Blume–Capel model on the Shastry–Sutherland lattice, with J₁, J₂, J₄, h and D

The infinite Shastry–Sutherland lattice has sites (1,−2), (−2,−1), (2,1), (−1,2), repeated with periods (6,0) and (0,6), with metric R² = x² + y². Each site has a spin S = 0 or ±1, and H = Σ J SᵢSⱼ + Σ D Sᵢ² − Σ h Sᵢ, counting each pair once, with couplings labelled by symmetry class.

class | R² | example | pairs per site
1 | 8 | (4,−1) to (2,1) | 1/2
2 | 10 | (2,1) to (−1,2) | 2
4 | 32 | (1,−2) to (5,2) | 1/2

Bound the ground-state energy per site, E₀, for (J₁, J₂, J₄, h, D) = (−5, 1, 1, 4, 1), (−5, −2, 5, 1, 3), (3, 2, −1, 4, 1), (5, −2, −1, 1, 2), (5, 4, 1, 6, 5), (10, −5, 2, 1, 6) and (4, 1, −1, 2, 1).

With spatial averages M = ⟨S⟩, Q = ⟨S²⟩ and C = ⟨SᵢSⱼ⟩, the energy per site is E = (1/2)J₁C₁ + 2J₂C₂ + (1/2)J₄C₄ − hM + DQ. An inequality that holds in every state of a small cluster can be averaged over all the cluster's symmetry images. That makes it a linear constraint on these moments in any configuration, periodic or not. Below, a, b, c, … are the values on a cluster's sites, in order, and brackets give the classes of their pairs. Each step adds a constraint that the last optimum violates, and minimizes E again. The steps were picked from a wider search, with the final certificate known.

For (−5, 1, 1, 4, 1), E = −4M + Q − (5/2)C₁ + 2C₂ + (1/2)C₄. Term by term, E ≥ −9 at the moments (M, Q, C₁, C₂, C₄) = (1, 0, 1, −1, −1).
On the site a (2,1), the integer N = a has ⟨N⟩ = M and ⟨N²⟩ = Q, so N(N−1) ≥ 0 gives L₁ = −M + Q ≥ 0. It was −1 at the last optimum; now linear programming gives E ≥ −8 at (1, 1, 1, −1, −1).
On (2,1), (−1,2) [in class 2], (a+b−1)(a+b−2) ≥ 0 gives L₂ = 1 − 3M + Q + C₂ ≥ 0. It was −2; now E ≥ −16/3 at (1/3, 1, 1, −1, −1).
On the sites of L₂, (a+b)(a+b−1) ≥ 0 gives L₃ = −M + Q + C₂ ≥ 0. It was −1/3; now E ≥ −5 at (1/2, 1, 1, −1/2, −1).
On (1,−2), (5,2) [in class 4], (a+b−1)(a+b−2) ≥ 0 gives L₄ = 1 − 3M + Q + C₄ ≥ 0. It was −1/2; now E ≥ −19/4 at (1/2, 1, 1, −1/2, −1/2).
On the sites of L₂, −a − b + ab ≥ −1 in all 3² states, so L₅ = 1 − 2M + C₂ ≥ 0. It was −1/2; now E ≥ −17/4 at (1/4, 3/4, 1, −1/2, −1).
On (4,−1), (2,1) [in class 1], (a−b)(a−b−1) ≥ 0 gives L₆ = Q − C₁ ≥ 0. It was −1/4; now E ≥ −4 at (1/3, 1, 1, −1/3, −1).
On the sites of L₄, −a − b + ab ≥ −1 in all 3² states, so L₇ = 1 − 2M + C₄ ≥ 0. It was −2/3, but (0, 1, 1, −1, −1) still reaches −4.
On the triangle a (1,−2), b (2,1), c (5,2) [ab, bc in class 2; ac in 4], (a+b+c)(a+b+c−1) ≥ 0 gives L₈ = −3M + 3Q + 4C₂ + 2C₄ ≥ 0. It was −3; now E ≥ −11/3 at (1/3, 1, 1, −1/3, −1/3).
The certificate is E + 11/3 = (14/9)L₅ + (2/3)L₆ + (5/18)L₇ + (1/9)L₈ + (11/6)(1 − C₁), in which no term is negative. From above, a search of periodic cells suggests S = −1 where y ≡ 1, 8 mod 9; otherwise S = +1 (12-site cell). Per cell SᵢSⱼ sums to 6 over 6, −8 over 24 and −2 over 6 pairs, which matches the optimum, so E₀ = −11/3.
Relative to the ordering energy (a uniformly random configuration’s energy minus this one’s), 2/3 + 11/3 = 13/3, the gap went 123%, 100%, 38%, 31%, 25%, 13%, 7.7%, 7.7%, 0, and dropping one constraint reopens it to 17% (L₅), 7.7% (L₆), 3.5% (L₇) or 7.7% (L₈). For general couplings the multipliers are (2J₂ − 4J₄ + 4h)/9 on L₅, (h + 3D − 4J₂ − J₄)/3 on L₆, (5J₄ + 4h − 16J₂)/18 on L₇, (4J₂ + J₄ − h)/9 on L₈ and (8J₂ + 2J₄ − 3J₁ − 2h − 6D)/6 on (1 − C₁). Varying h alone, the proof holds for 11/4 ≤ h ≤ 5. Above 5 the structure is beaten by S = +1 everywhere, with moments (1, 1, 1, 1, 1).

For (−5, −2, 5, 1, 3), E = −M + 3Q − (5/2)C₁ − 4C₂ + (5/2)C₄. With L₁ to L₈, E ≥ −13/2 at (0, 0, 0, 1, −1).
On the sites of L₄, (a+b)(a+b−1) ≥ 0 gives L₉ = −M + Q + C₄ ≥ 0. It was −1; now E ≥ −6 at (0, 1, 1, 1, −1).
On the sites of L₈, (a−b+c)(a−b+c−1) ≥ 0 gives L₁₀ = −M + 3Q − 4C₂ + 2C₄ ≥ 0. It was −3; now E ≥ −3 at (0, 1, 1, 1/4, −1).
On the sites of L₈, −ab + ac − bc ≥ −1 in all 3³ states, so L₁₁ = 1 − 2C₂ + C₄ ≥ 0. It was −1/2; now E ≥ −17/8 at (1/4, 3/4, 3/4, 1/4, −1/2).
The certificate is E + 17/8 = (5/2)L₆ + (3/8)L₇ + (1/8)L₉ + (1/8)L₁₀ + (7/4)L₁₁. Take S = −1 at (−1,−4), (1,−2), (−2,−1), (4,−1), (−4,1), (2,1), (−1,2), (1,4); S = 0 at (−2,−7), (−4,−5), (5,−4), (7,−2), (−7,2), (−5,4), (4,5), (2,7); otherwise S = +1, with periods (12,12), (12,−12) (32-site cell). Per cell SᵢSⱼ sums to 12 over 16, 16 over 64 and −8 over 16 pairs, which matches the optimum, so E₀ = −17/8.
Relative to the ordering energy, 2 + 17/8 = 33/8, the gap went 106%, 94%, 21%, 0, and dropping one constraint reopens it to 21% (L₆), 3.0% (L₇), 1.0% (L₉), 3.0% (L₁₀) or 21% (L₁₁). As M = 1/4 − (3/4)L₇ + (3/4)L₉ − (1/4)L₁₀ + (1/2)L₁₁, any configuration within ε of E₀ has 1/4 − 2ε ≤ M ≤ 1/4 + 6ε.

For (3, 2, −1, 4, 1), E = −4M + Q + (3/2)C₁ + 4C₂ − (1/2)C₄. With L₁ to L₁₁, E ≥ −5 at (0, 1, −1, −1, 1).
On (2,1), (−1,2), (1,4) [bc in 1; ab, ac in 2], (a+b+c)(a+b+c−1) ≥ 0 gives L₁₂ = −3M + 3Q + 2C₁ + 4C₂ ≥ 0. It was −3; now E ≥ −11/4 at (0, 1, 1/2, −1, 1).
On the sites of L₁₂, (3a+2b+2c)(3a+2b+2c−1) ≥ 0 gives L₁₃ = −7M + 17Q + 8C₁ + 24C₂ ≥ 0. It was −3; now E ≥ −19/7 at (1/7, 1, 1/7, −5/7, 1).
On the sites of L₁₂, ab + ac + bc ≥ −1 in all 3³ states, so L₁₄ = 1 + C₁ + 2C₂ ≥ 0. It was −2/7; now E ≥ −8/3 at (1/3, 1, −1/3, −1/3, 1).
The certificate is E + 8/3 = L₅ + (2/3)L₁₂ + (1/6)L₁₄ + (1 − Q) + (1/2)(1 − C₄). Take S = −1 where y ≡ 1, 5 mod 9; otherwise S = +1 (12-site cell). Per cell SᵢSⱼ sums to −2 over 6, −8 over 24 and 6 over 6 pairs, which matches the optimum, so E₀ = −8/3.
Relative to the ordering energy, 2/3 + 8/3 = 10/3, the gap went 70%, 2.5%, 1.4%, 0, and dropping one constraint reopens it to 14% (L₅), 20% (L₁₂) or 1.4% (L₁₄). For general couplings the multipliers are 2J₂ − J₁ on L₅, (2J₁ − 4J₂ + h)/3 on L₁₂, (16J₂ − 5J₁ − 4h)/6 on L₁₄, 2J₁ − 4J₂ + h − D on (1 − Q) and −J₄/2 on (1 − C₄). Varying h alone, the proof holds for 3 ≤ h ≤ 17/4.

For (5, −2, −1, 1, 2), E = −M + 2Q + (5/2)C₁ − 4C₂ − (1/2)C₄. With L₁ to L₁₄, E ≥ −6 at (1, 1, −1, 1, 1).
On the sites of L₆, (a+b)(a+b−1) ≥ 0 gives L₁₅ = −M + Q + C₁ ≥ 0. It was −1; now E ≥ −11/2 at (−1/2, 1/2, −1, 1, 1).
On the sites of L₆, (a+b)(a+b+1) ≥ 0 gives L₁₆ = M + Q + C₁ ≥ 0. It was −1; now E ≥ −5 at (0, 1, −1, 1, 1).
On the sites of L₁₂, (b+c−a)(b+c−a−1) ≥ 0 gives L₁₇ = −M + 3Q + 2C₁ − 4C₂ ≥ 0. It was −3; now E ≥ −2 at (0, 1, −1, 1/4, 1).
On the sites of L₁₂, −ab − ac + bc ≥ −1 in all 3³ states, so L₁₈ = 1 + C₁ − 2C₂ ≥ 0. It was −1/2; now E ≥ −3/2 at (7/10, 9/10, −1/5, 2/5, 1).
On the sites of L₆, −a − b + ab ≥ −1 in all 3² states, so L₁₉ = 1 − 2M + C₁ ≥ 0. It was −3/5, but (1/4, 3/4, −1/2, 1/4, 1) still reaches −3/2.
On the sites of L₄, (a−b)(a−b−1) ≥ 0 gives L₂₀ = Q − C₄ ≥ 0. It was −1/4; now E ≥ −11/8 at (1/4, 3/4, −1/2, 1/4, 3/4).
The certificate is E + 11/8 = (3/8)L₁₅ + (3/8)L₁₇ + (5/4)L₁₈ + (1/8)L₁₉ + (1/2)L₂₀. Take S = −1 at (2,−5), (−5,−2), (1,−2), (−2,−1), (2,1), (−1,2), (5,2), (−2,5); S = 0 at (1,−8), (−4,−5), (5,−4), (−8,−1), (8,1), (−5,4), (4,5), (−1,8); otherwise S = +1, with periods (12,12), (12,−12) (32-site cell). Per cell SᵢSⱼ sums to −8 over 16, 16 over 64 and 12 over 16 pairs, which matches the optimum, so E₀ = −11/8.
Relative to the ordering energy, 4/3 + 11/8 = 65/24, the gap went 171%, 152%, 134%, 23%, 4.6%, 4.6%, 0, and dropping one constraint reopens it to 2.8% (L₁₅), 14% (L₁₇), 23% (L₁₈), 2.8% (L₁₉) or 4.6% (L₂₀). The simpler choice of S = −1 where y ≡ 4, 5 mod 12; S = 0 for 1, 8; otherwise S = +1 (8-site cell) has moments (1/4, 3/4, −1/2, 1/4, 1/2), so the certificate's nonzero term is L₂₀ = 1/4, and it lies (1/2)·(1/4) = 1/8 above the lower bound.

For (5, 4, 1, 6, 5), E = −6M + 5Q + (5/2)C₁ + 8C₂ + (1/2)C₄. With L₁ to L₂₀, E ≥ −44/39 at (7/39, 11/13, 11/39, −25/39, 11/39).
On the sites of L₁₂, −2a − b − c + 2a² + 2ab + 2ac + bc ≥ −1 in all 3³ states, so L₂₁ = 1 − 4M + 2Q + C₁ + 4C₂ ≥ 0. It was −4/13; now E ≥ −8/9 at (1/9, 7/9, 1/9, −5/9, 1/9).
On the rhombus a (1,−2), b (4,−1), c (2,1), d (5,2) [bc in 1; ab, ac, bd, cd in 2; ad in 4], N = a+b+c+d has ⟨N⟩ = 4M and ⟨N²⟩ = 4Q + 2C₁ + 8C₂ + 2C₄, so N(N−1) ≥ 0 gives L₂₂ = −2M + 2Q + C₁ + 4C₂ + C₄ ≥ 0. It was −2/3; now E ≥ −3/5 at (1/5, 3/5, 1/5, −2/5, 3/5).
The certificate is E + 3/5 = (2/5)L₃ + (3/5)L₁₂ + (1/5)L₂₀ + (3/5)L₂₁ + (7/10)L₂₂. Take S = −1 where y ≡ 1, 5 mod 15; S = +1 for 2, 4, 8, 13; otherwise S = 0 (20-site cell). Per cell SᵢSⱼ sums to 2 over 10, −16 over 40 and 6 over 10 pairs, which matches the optimum, so E₀ = −3/5.
Relative to the ordering energy, 10/3 + 3/5 = 59/15, the gap went 13%, 7.3%, 0, and dropping one constraint reopens it to 1.7% (L₃), 7.2% (L₁₂), 0.48% (L₂₀), 3.8% (L₂₁) or 7.3% (L₂₂). For general couplings the multipliers are (4J₄ + 4h + 8D − 2J₁ − 14J₂)/5 on L₃, (2J₁ − 6J₂ + J₄ + h + 2D)/5 on L₁₂, (8J₂ − J₁ − 3J₄ − 3h − D)/5 on L₂₀, (8J₂ + 2h − J₁ − 3J₄ − 6D)/10 on L₂₁ and (16J₂ − 2J₁ − J₄ − 6h − 2D)/10 on L₂₂. Varying h alone, the proof holds for 11/2 ≤ h ≤ 19/3.

For (10, −5, 2, 1, 6), E = −M + 6Q + 5C₁ − 10C₂ + C₄. With L₁ to L₂₂, E ≥ −5/3 at (0, 2/3, −2/3, 1/6, −2/3).
On the sites of L₂₂, N = 2b+2c−a−d has ⟨N⟩ = 2M and ⟨N²⟩ = 10Q + 8C₁ − 16C₂ + 2C₄, so N(N−1) ≥ 0 gives L₂₃ = −M + 5Q + 4C₁ − 8C₂ + C₄ ≥ 0. It was −4/3; now E ≥ −1/2 at (−1, 1/2, 1/2, 3/4, 1/2).
On the sites of L₂, (a−b)(a−b−1) ≥ 0 gives L₂₄ = Q − C₂ ≥ 0. It was −1/4; now E ≥ −4/9 at (−2/3, 5/9, 1/9, 5/9, 5/9).
On the sites of L₁₂, (b+c−a)(b+c−a+1) ≥ 0 gives L₂₅ = M + 3Q + 2C₁ − 4C₂ ≥ 0. It was −1; now E ≥ −1/3 at (0, 2/3, −2/3, 1/6, 2/3).
The certificate is E + 1/3 = (1/3)L₁₈ + (1/9)L₂₀ + (10/9)L₂₃ + (1/9)L₂₅. Take S = −1 where y ≡ 1, 4, 5, 8 mod 18; S = +1 for 10, 13, 14, 17; otherwise S = 0 (12-site cell). Per cell SᵢSⱼ sums to −2 over 6, 8 over 24 and 4 over 6 pairs, and the moments are (0, 2/3, −1/3, 1/3, 2/3), so E₀ = −1/3.
Relative to the ordering energy, 4 + 1/3 = 13/3, the gap went 31%, 3.8%, 2.6%, 0, and dropping one constraint reopens it to 3.8% (L₁₈), 31% (L₂₃) or 2.6% (L₂₅). Dropping just L₂₀ costs nothing. The simpler choice of S = −1 where y ≡ 4, 5 mod 12; S = 0 for 1, 8; otherwise S = +1 (8-site cell) has moments (1/4, 3/4, −1/2, 1/4, 1/2), so the certificate's nonzero terms are L₂₀ = 1/4 and L₂₅ = 1/2, and it lies (1/9)·(1/4) + (1/9)·(1/2) = 1/12 above the lower bound.

For (4, 1, −1, 2, 1), E = −2M + Q + 2C₁ + 2C₂ − (1/2)C₄. With L₁ to L₂₅, E ≥ −19/12 at (1/6, 5/6, −2/3, −1/6, 5/6).
On a cluster of 7 sites, optimized weights (not listed), checked on all 3⁷ states, give L₂₆ = 17 − 48M + 46Q + 52C₁ + 57C₂ − 4C₄ ≥ 0. It was −1/6; now E ≥ −68/43 at (7/43, 36/43, −29/43, −7/43, 36/43).
The certificate is E + 68/43 = (115/172)L₁₄ + (1/86)L₁₅ + (123/172)L₁₉ + (39/86)L₂₀ + (1/86)L₂₆. Take S = 0 at (−5,−2), (1,−2), (−1,2), (5,2); S = −1 at (−4,−5), (2,−5), (7,−2), (−8,−1), (−2,−1), (2,1), (8,1), (11,2), (−5,4), (−2,5), (4,5), (−1,8); otherwise S = +1, with periods (12,12), (12,−12) (32-site cell). Per cell SᵢSⱼ sums to −12 over 16, −8 over 64 and 14 over 16 pairs, and the moments are (1/8, 7/8, −3/4, −1/8, 7/8), so −68/43 ≤ E₀ ≤ −25/16. The gap, (1/86)·(13/8) = 13/688, comes from L₂₆ = 13/8. The search did not close it.
Relative to the ordering energy, 2/3 + 25/16 = 107/48, the gap went 0.93%, 0.85%, and dropping one constraint widens it to 8.2% (L₁₄), 0.91% (L₁₅), 11% (L₁₉), 3.9% (L₂₀) or 0.93% (L₂₆). The simpler choice of S = −1 where y ≡ 1, 5 mod 9; otherwise S = +1 (12-site cell) has moments (1/3, 1, −1/3, −1/3, 1), so the certificate's nonzero terms are L₁₅ = 1/3 and L₂₆ = 20/3, and it lies (1/86)·(1/3) + (1/86)·(20/3) = 7/86 above the lower bound.

The searches whose results were kept took 0.9 s.